Bounds on the magnetization curve of the spin-1/2 Heisenberg antiferromagnet on the square-kagome lattice, J = (1, 3/4)

Spins 1/2 sit on the infinite square-kagome lattice (corner-sharing triangles around squares and octagons). Its 2D cell has six sites (A1, A2, B1 to B4), and B2(0,1) is B2 shifted by (0,1) cells. Each cell's twelve bonds form two symmetry classes:
class 1, J₁ = 1: A1–B1, A1–B2(0,1), A1–B3, A1–B4(0,1), A2–B1(−1,0), A2–B2(−1,0), A2–B3, A2–B4 (making a connected net)
class 2, J₂ = 3/4: B1–B2, B1–B3, B2–B4, B3–B4 (making squares)
H = Σ J Sᵢ·Sⱼ − h Σ Sᶻᵢ counts each bond once, with ħ = 1. Bound the ground-state energy per site e at every h ≥ 0, and the field h* at which all spins become polarized.

Decimal bounds and ranges are rounded outwards (lower ends down, upper ends up), the cone's coefficient of sin²θ up and its highest h down. Gaps and the trial energy's size come from the rounded bounds.

Let c₁, c₂ be the mean of ⟨S·S⟩ over each class, and m that of ⟨Sᶻ⟩, which by site letter is m = (1/3)m(A) + (2/3)m(B). Then e = (4/3)c₁ + (1/2)c₂ − hm. A piece with total spin T has Tᶻ ≤ T, so any rising line under its levels, plotted against T, is an operator inequality in Tᶻ. Averaged over the piece's symmetry copies, it holds for these means in any state. S₁, S₂, … are a piece's spins as listed, and a sum of spins shares its letter with its quantum number.

The bond A1–B1 has levels −3/4, 1/4 at T = 0, 1, so c₁ ≥ max[−3/4, m(A) + m(B) − 3/4].
The bond B1–B2 likewise gives c₂ ≥ max[−3/4, 2m(B) − 3/4].
(a) On the triangle {A1, B1, B3}, T = S₁+S₂+S₃ gives S₁·S₂ + S₁·S₃ + S₂·S₃ = (1/2)T(T+1) − 9/8. Its lowest level for each T is −3/4, 3/4 at T = 1/2, 3/2, and Tᶻ averages to m(A) + 2m(B). So
  2c₁ + c₂ ≥ max[−3/4, (3/2)m(A) + 3m(B) − 3/2].
(b) On the bow tie {A1, B1, B3, B2(0,1), B4(0,1)}, K = S₂+S₃, L = S₄+S₅, M = K+L and T = S₁+M give 2S₁·M + S₄·S₅ + S₂·S₃ = T(T+1) − M(M+1) + (1/2)L(L+1) + (1/2)K(K+1) − 9/4. Its lowest level for each T is −5/2, −5/2, 5/2 at T = 1/2, 3/2, 5/2, and Tᶻ averages to m(A) + 4m(B). So
  8c₁ + 2c₂ ≥ max[−5/2, 5m(A) + 20m(B) − 10].

Minimizing e under these, with c₁ ≤ 1/4, c₂ ≤ 1/4, |m(A)| ≤ 1/2 and |m(B)| ≤ 1/2, gives a broken line:
h | optimal c₁, c₂ | optimal m(A), m(B) | e ≥
0 to 3/2 | −1/4, −1/4 | 1/2, 0 | −11/24 − (1/6)h
3/2 to 3 | −3/8, 1/4 | 1/12, 7/24 | −3/8 − (2/9)h
above 3 | 1/4, 1/4 | 1/2, 1/2 | 11/24 − (1/2)h
As e is concave in h, and its slope is at least −1/2, only the corners need proof, each by a positive combination of the inequalities:
  h = 0: e = (1/3)(2c₁ + c₂) + (1/6)(4c₁ + c₂) ≥ −1/4 − 5/24 = −11/24
  h = 3/2: e = (1/6)(4c₁ + 2c₂ − 3m(A) − 6m(B)) + (1/6)(4c₁ + c₂) ≥ −1/2 − 5/24 = −17/24
  h = 3: e = (1/6)(−c₂) + (1/3)(4c₁ + 2c₂ − 3m(A) − 6m(B)) ≥ −1/24 − 1 = −25/24

Trial states give upper bounds. In the cone state the spins have azimuth 0° at A1, 0° at A2, 135° at B1, 225° at B2, 225° at B3, 135° at B4 in every cell, and one polar angle θ. So e ≤ −0.2357 sin²θ + (11/24) cos²θ − (1/2)h cos θ, which is least at cos θ ≈ 0.3602 h, up to 1.
State 1 has each class-2 square at its lowest level with T = Tᶻ = 1, shared equally by its sites, and the other spins down: c₁ = −1/8, c₂ = −1/4 and m = 0, so e ≤ −7/24.
State 2 has each class-2 square at its lowest level with T = Tᶻ = 0, and the other spins up: c₁ = 0, c₂ = −1/2 and m = 1/6, so e ≤ −1/4 − (1/6)h.
State 3 has each class-2 square at its lowest level with T = Tᶻ = 1, shared equally by its sites, and the other spins up: c₁ = 1/8, c₂ = −1/4 and m = 1/3, so e ≤ 1/24 − (1/3)h.
State 4 has all spins up: c₁ = 1/4, c₂ = 1/4 and m = 1/2, so e ≤ 11/24 − (1/2)h.

The pieces are added one at a time below. Gaps are relative to 0.291, the size of the trial energy at h = 0. The last column is what the inequalities allow once e is at most the trial energy, before that is rounded.
h | e ≥ from bonds | with (a) | with (b) | e ≤ | gap | m over its saturated value
0 | −1.375 | −0.542 | −0.459 | −0.291 (state 1) | 58% | ≤ 0.50
0.5 | −1.375 | −0.625 | −0.542 | −0.333 (state 2) | 72% | ≤ 0.57
1 | −1.375 | −0.709 | −0.625 | −0.416 (state 2) | 72% | ≤ 0.63
1.5 | −1.375 | −0.792 | −0.709 | −0.500 (state 2) | 72% | 0.05 to 0.73
2 | −1.375 | −0.875 | −0.820 | −0.625 (state 3) | 67% | 0.16 to 0.84
2.5 | −1.375 | −0.959 | −0.931 | −0.798 (cone) | 46% | 0.27 to 0.98

Above h = 3 the lower bound equals the polarized state's energy, so h* ≤ 3. The cone is lower than that state up to h = 2.776. Small tilts εu, with u = 2, 2, −1, −1, −1, −1 on A1, A2, B1, B2, B3, B4, do better. As Σ(uᵢ − uⱼ)² is 72 and 0 by class, they change a cell's energy by ε²/2 times hΣSᵢuᵢ² − ΣJSᵢSⱼ(uᵢ − uⱼ)² = 6h − 18, which is negative for h < 3. So h* = 3 exactly.